When does the tail 1/r³ − 1/r⁴ outside a hard core first bind in two dimensions, |m| = 1? Pointwise and averaged bounds

Take H = −∇² − g v(r) (ħ = 1, mass ½) in the continuum in two dimensions, with v(r) = 1/r³ − 1/r⁴ outside a hard core at r = 1, where the wavefunction vanishes. Bound states with |m| = 1 appear at g = g₁, g₂, …. Write the radial function at zero energy as f/r, and bound g₁ by iterating from f₀ = 1. Compare the start 1 − 1/r², and the case of |m| = 2.

Bounds are rounded outwards (lower ones down, upper ones up), and Temple's parameter ρ is rounded down. Errors and gaps come from the printed numbers.

Let h = Gf be the bounded solution of −h″ + h′/r = v f with h(1) = 0. G has a positive kernel and eigenvalues 1/gⱼ, so g₁ lies between the extremes of f/Gf for any positive f (Collatz–Wielandt). Put fₙ₊₁ = Gfₙ.

v f₀ = 1/r³ − 1/r⁴
f₁ = 5/24 − 1/(3r) + 1/(8r²)
f₀/f₁ has its minimum 1/(5/24) = 24/5 = 4.8 at r = ∞, and diverges at r = 1. Indeed f₀ − (24/5)f₁ = z(8 − 3z)/5 ≥ 0, with z = 1/r.
v f₁ = 5/(24r³) − 13/(24r⁴) + 11/(24r⁵) − 1/(8r⁶)
f₂ = 13/480 − 5/(72r) + 13/(192r²) − 11/(360r³) + 1/(192r⁴)
f₁/f₂ has its minimum (5/24)/(13/480) = 100/13 ≈ 7.6923 at r = ∞, and has its maximum, from the slopes, (1/12)/(7/1440) = 120/7 ≈ 17.143 at r = 1. Indeed f₁ − (100/13)f₂ = z(1 − z)(376 − 365z + 75z²)/1872 ≥ 0, with z = 1/r.
v f₂ = 13/(480r³) − 139/(1440r⁴) + 79/(576r⁵) − 283/(2880r⁶) + 103/(2880r⁷) − 1/(192r⁸)
f₃ = 14149/4838400 − 13/(1440r) + 139/(11520r²) − 79/(8640r³) + 283/(69120r⁴) − 103/(100800r⁵) + 1/(9216r⁶)
f₂/f₃ has its minimum (13/480)/(14149/4838400) = 131040/14149 ≈ 9.2614 at r = ∞, and has its maximum, from the slopes, (7/1440)/(197/483840) = 2352/197 ≈ 11.939 at r = 1. Then f₄ is found in the same way, but not written out.

G is symmetric, so aᵢ₊ⱼ = ∫₁^∞ v fᵢ fⱼ dr/r depends only on i + j, and each aₖ/aₖ₊₁ is a Rayleigh quotient above g₁.
a₀ = 1/3 − 1/4 = 1/12 ≈ 0.08333333
a₁ = 5/72 − 13/96 + 11/120 − 1/48 = 7/1440 ≈ 0.004861111, a₀/a₁ = 120/7 ≈ 17.14286
a₂ = 13/1440 − 139/5760 + 79/2880 − 283/17280 + 103/20160 − 1/1536 = 197/483840 ≈ 0.0004071594, a₁/a₂ = 2352/197 ≈ 11.93909
a₃ = 67/1814400 ≈ 0.00003692681, a₂/a₃ = 2955/268 ≈ 11.02612
a₄ ≈ 3.430908×10⁻⁶, a₃/a₄ = 8490240/788837 ≈ 10.76298

Temple's inequality needs a number ρ ≤ g₂. Here Tr G = ∫₁^∞ r v (1 − 1/r²) dr/2 = 5/24 ≈ 0.20833, so g₁ ≤ a₁/a₂ ≤ 11.94 gives g₂ ≥ 1/(5/24 − 1/11.94) ≥ 8.02, which is no use, being below g₁. Likewise Tr G² = 31/2880 ≈ 0.010764 gives g₂ ≥ 16.3. With ρ = 16.3, g₁ ≥ (ρaₖ₊₁ − aₖ)/(ρaₖ₊₂ − aₖ₊₁) if the numerator is positive, and k = 2 gives about 0.000194748/0.0000189970. The row for fₙ gives the extremes of fₙ₋₁/fₙ, and then Temple's lower and Rayleigh's upper bound from the unrounded moments up to a₂ₙ, each pair with its relative gap.

iterate | least ratio | greatest | gap/g₁ | Temple | Rayleigh | gap/g₁
f₁ | 4.8 | none | open | none | 12.0 | open
f₂ | 7.6 | 17.2 | 90% | 10.25 | 10.77 | 4.9%
f₃ | 9.2 | 12.0 | 26% | 10.583 | 10.644 | 0.57%
f₄ | 10.03 | 11.03 | 9.4% | 10.6192 | 10.6274 | 0.077%

A validated node count gives 10.62472 < g₁ < 10.62473, and g₂ ≈ 28.03. Measured from the middle of that interval, the last step divided the least ratio's error by 2.4 and Rayleigh's by 7.2. Knowing g₂ ≥ 28 would raise Temple's bound at f₂ to 10.598, and cut its error from 3.5% to 0.25%.

Starting instead from f₀ = 1 − 1/r²:
v f₀ = 1/r³ − 1/r⁴ − 1/r⁵ + 1/r⁶
f₁ = 11/60 − 1/(3r) + 1/(8r²) + 1/(15r³) − 1/(24r⁴)
f₀/f₁ has its minimum 1/(11/60) = 60/11 ≈ 5.4545 at r = ∞, and has its maximum, from the slopes, 2/(1/20) = 40 at r = 1. Indeed f₀ − (60/11)f₁ = z(1 − z)(40 + 3z − 5z²)/22 ≥ 0, with z = 1/r.
v f₁ = 11/(60r³) − 31/(60r⁴) + 11/(24r⁵) − 7/(120r⁶) − 13/(120r⁷) + 1/(24r⁸)
f₂ = 1507/67200 − 11/(180r) + 31/(480r²) − 11/(360r³) + 7/(2880r⁴) + 13/(4200r⁵) − 1/(1152r⁶)
f₁/f₂ has its minimum (11/60)/(1507/67200) = 1120/137 ≈ 8.1752 at r = ∞, and has its maximum, from the slopes, (1/20)/(73/20160) = 1008/73 ≈ 13.808 at r = 1.
a₀ = 1/3 − 1/4 − 2/5 + 1/3 + 1/7 − 1/8 = 29/840 ≈ 0.03452381
a₁ = 11/180 − 31/240 + 11/200 + 11/144 − 17/210 + 1/80 + 13/1080 − 1/240 = 13/4725 ≈ 0.002751323, a₀/a₁ = 1305/104 ≈ 12.54808
a₂ = 32639/133056000 ≈ 0.0002453027, a₁/a₂ = 366080/32639 ≈ 11.21603
So a₁/a₂ gives g₁ ≤ 11.22, an error of 5.6% instead of 13%, and f₁/f₂ lies between 8.1 and 13.9, a gap of 55% instead of 90%.

For |m| = 2, the radial function is f/r², −h″ + 3h′/r = v f with h(1) = 0, and aᵢ₊ⱼ = ∫₁^∞ v fᵢ fⱼ dr/r³. From f₀ = 1:
v f₀ = 1/r³ − 1/r⁴
f₁ = 7/60 − 1/(5r) + 1/(12r²)
f₀/f₁ has its minimum 1/(7/60) = 60/7 ≈ 8.5714 at r = ∞, and diverges at r = 1. Indeed f₀ − (60/7)f₁ = z(12 − 5z)/7 ≥ 0, with z = 1/r.
v f₁ = 7/(60r³) − 19/(60r⁴) + 17/(60r⁵) − 1/(12r⁶)
f₂ = 1579/201600 − 7/(300r) + 19/(720r²) − 17/(1260r³) + 1/(384r⁴)
f₁/f₂ has its minimum (7/60)/(1579/201600) = 23520/1579 ≈ 14.896 at r = ∞, and has its maximum, from the slopes, (1/30)/(31/50400) = 1680/31 ≈ 54.194 at r = 1.
a₀ = 1/5 − 1/6 = 1/30 ≈ 0.03333333
a₁ = 7/300 − 19/360 + 17/420 − 1/96 = 31/50400 ≈ 0.0006150794, a₀/a₁ = 1680/31 ≈ 54.19355
a₂ = 1579/1008000 − 6283/1209600 + 179/25200 − 67/13440 + 649/362880 − 1/3840 = 83/4536000 ≈ 0.00001829806, a₁/a₂ = 2790/83 ≈ 33.61446
a₃ ≈ 6.2232718×10⁻⁷, a₂/a₃ = 6135360/208667 ≈ 29.40264
a₄ ≈ 2.2291566×10⁻⁸, a₃/a₄ = 81380130/2915011 ≈ 27.91761
Tr G³ = 187/3024000 ≈ 0.000061839 and g₁ ≤ a₁/a₂ ≤ 33.62 allow ρ = 30.4. Temple's quotient at f₂ is about (6.20686×10⁻⁷)/(5.53364×10⁻⁸), so the moments give 11.2 ≤ g₁ ≤ 28.0, while f₁/f₂ lies between 14.8 and 54.2. These gaps are 63% and 147% of the node count's g₁ ≈ 26.72.